Weighted Anderson clusters for a spin-½ Heisenberg strip with four sites, one pentagon and one pendant spin per cell

Each cell n ∈ ℤ has spins aₙ, bₙ, cₙ and dₙ of length ½ (ħ = 1), and

H = Σₙ [aₙ·bₙ + aₙ·dₙ + cₙ·aₙ₊₁ + aₙ·aₙ₊₁ + dₙ·cₙ₊₁].

Bound the ground-state energy per cell, e, by sharing each coupling among its copies in a finite cluster, equally and then optimally.

Gaps come from the printed, rounded bounds.

If the translates of K add up to H, then e is at least K's lowest level. All bounds are verified and rounded outwards. On the consecutive sites d₁, a₂, b₂, c₂, d₂, a₃ (written d₁…a₃), equal shares give

K = a₂·b₂ + a₂·d₂ + c₂·a₃ + a₂·a₃ + d₁·c₂.

The sectors of K begin at −1.896 for total spin 0 (5 multiplets), −2.188 for 1 (9), −0.857 for 2 (5) and 1.25 for 3 (1). So e ≥ −2.188.

On a₁…a₃, equal shares give

K = (1/2) (a₁·b₁ + a₂·b₂ + a₁·d₁ + a₂·d₂ + c₁·a₂ + c₂·a₃ + a₁·a₂ + a₂·a₃) + d₁·c₂.

The sectors of K begin at −1.822 for total spin ½ (42 multiplets), −1.9883 for 3/2 (48), −1.565 for 5/2 (27), −0.297 for 7/2 (8) and 1.25 for 9/2 (1). So e ≥ −1.989.

The lowest multiplet has ⟨a₁·b₁⟩ = −0.70 and ⟨a₂·b₂⟩ = −0.37; ⟨a₁·d₁⟩ = −0.13 and ⟨a₂·d₂⟩ = −0.37; ⟨c₁·a₂⟩ = −0.37 and ⟨c₂·a₃⟩ = −0.19; ⟨a₁·a₂⟩ = −0.15 and ⟨a₂·a₃⟩ = −0.33. To first order, moving part of a positive coupling to a copy with a higher mean raises the level. Optimizing and rounding gives

K = 0.1 a₁·b₁ + 0.9 a₂·b₂ + 0.5 a₁·d₁ + 0.5 a₂·d₂ + 0.5 c₁·a₂ + 0.5 c₂·a₃ + 0.5 a₁·a₂ + 0.5 a₂·a₃ + d₁·c₂.

The sectors of K begin at −1.858 for total spin ½, −1.9022 for 3/2, −1.818 for 5/2, −0.536 for 7/2 and 1.25 for 9/2. So e ≥ −1.903. This cluster's −1.899 in the table below uses the shares before rounding.

Matrix-product states of bond dimension χ give e ≤ −1.400 (χ = 2), −1.679 (χ = 4), −1.780 (χ = 8), −1.797 (χ = 16), −1.799 (χ = 32) and −1.800 (χ = 48). For 12 of the 28 clusters tried, picked by their results, the table has the lower bound with equal shares, that level's total spin, and the bound with optimized shares. A gap is the distance to −1.800 as a fraction of |e| ≈ 1.800.

cluster | spins | states | equal shares | total spin | gap | optimized | gap | time
d₁…a₃ | 6 | 64 | −2.188 | 1 | 22% | −2.188 | 22% | 0.01 s
c₁…a₃ | 7 | 128 | −2.136 | 3/2 | 19% | −2.132 | 18% | 0.02 s
a₁…d₂ | 8 | 256 | −2.210 | 1 | 23% | −2.129 | 18% | 0.04 s
a₁…a₃ | 9 | 512 | −1.989 | 3/2 | 11% | −1.899 | 5.5% | 0.08 s
b₁…b₃ | 9 | 512 | −2.210 | degenerate | 23% | −2.129 | 18% | 0.05 s
c₁…c₃ | 9 | 512 | −2.079 | ½ | 16% | −2.044 | 14% | 0.06 s
d₁…d₃ | 9 | 512 | −2.079 | ½ | 16% | −2.044 | 14% | 0.06 s
d₁…a₄ | 10 | 1024 | −1.981 | 1 | 10% | −1.887 | 4.8% | 0.1 s
c₁…a₄ | 11 | 2048 | −1.959 | ½ | 8.8% | −1.877 | 4.3% | 0.2 s
b₁…a₄ | 12 | 4096 | −1.959 | degenerate | 8.8% | −1.877 | 4.3% | 0.4 s
a₁…a₄ | 13 | 8192 | −1.925 | ½ | 6.9% | −1.841 | 2.3% | 0.5 s
d₁…a₅ | 14 | 16384 | −1.926 | 1 | 7.0% | −1.840 | 2.2% | 2 s

So −1.840 ≤ e ≤ −1.800. The lower bound comes from the row d₁…a₅, whose shares are listed below. Optimized, a₁…a₃ already beats the −1.925 of 13 spins with equal shares. The cluster b₁…b₃, which cuts a₁·b₁, a₁·d₁, a₁·a₂, d₀·c₁ on the left and a₃·d₃, a₃·a₄, d₂·c₃ on the right, leaves an optimized gap of 0.329, which is 3.3 times the 0.099 of a₁…a₃, which cuts c₀·a₁, a₀·a₁, d₀·c₁ on the left and a₃·b₃, a₃·d₃, a₃·a₄, d₂·c₃ on the right.

On d₁…a₅, the rounded shares below, listed from left to right, prove e ≥ −1.840. At the optimum, some state of the lowest level gives all copies of a term one mean. The means are uncertified.

term | copies' means at equal shares | new shares | common mean at the optimum | trial state
aₙ·bₙ | −0.63, −0.56, −0.43 | 0.04, 0.53, 0.43 | −0.551 | −0.582
aₙ·dₙ | −0.25, −0.26, −0.43 | 0.24, 0.54, 0.22 | −0.256 | −0.221
cₙ·aₙ₊₁ | −0.22, −0.22, −0.45 | 0.3, 0.47, 0.23 | −0.255 | −0.221
aₙ·aₙ₊₁ | −0.19, −0.07, −0.27 | 0.27, 0.53, 0.2 | −0.164 | −0.140
dₙ·cₙ₊₁ | −0.69, −0.62, −0.48 | 0.04, 0.47, 0.49 | −0.613 | −0.636

Periodic rings have the uncertified energies per cell −1.8349 for 3 cells (inside [−1.840, −1.800]) and −1.7992 for 4 (above).

With coupling J on dₙ·cₙ₊₁, the cluster a₁…a₃ has these rounded best shares. The upper bounds use χ ≤ 16.

J | equal-share bound | shares of aₙ·bₙ | aₙ·dₙ | cₙ·aₙ₊₁ | aₙ·aₙ₊₁ | e ≥ | e ≤
0.25 | −1.612 | 0.05, 0.95 | 0.25, 0.75 | 0.8, 0.2 | 0.55, 0.45 | −1.496 | −1.389
0.5 | −1.680 | 0.05, 0.95 | 0.35, 0.65 | 0.7, 0.3 | 0.5, 0.5 | −1.619 | −1.500
1.5 | −2.342 | 0.1, 0.9 | 0.7, 0.3 | 0.4, 0.6 | 0.5, 0.5 | −2.213 | −2.129
2 | −2.706 | 0.1, 0.9 | 0.7, 0.3 | 0.3, 0.7 | 0.5, 0.5 | −2.547 | −2.478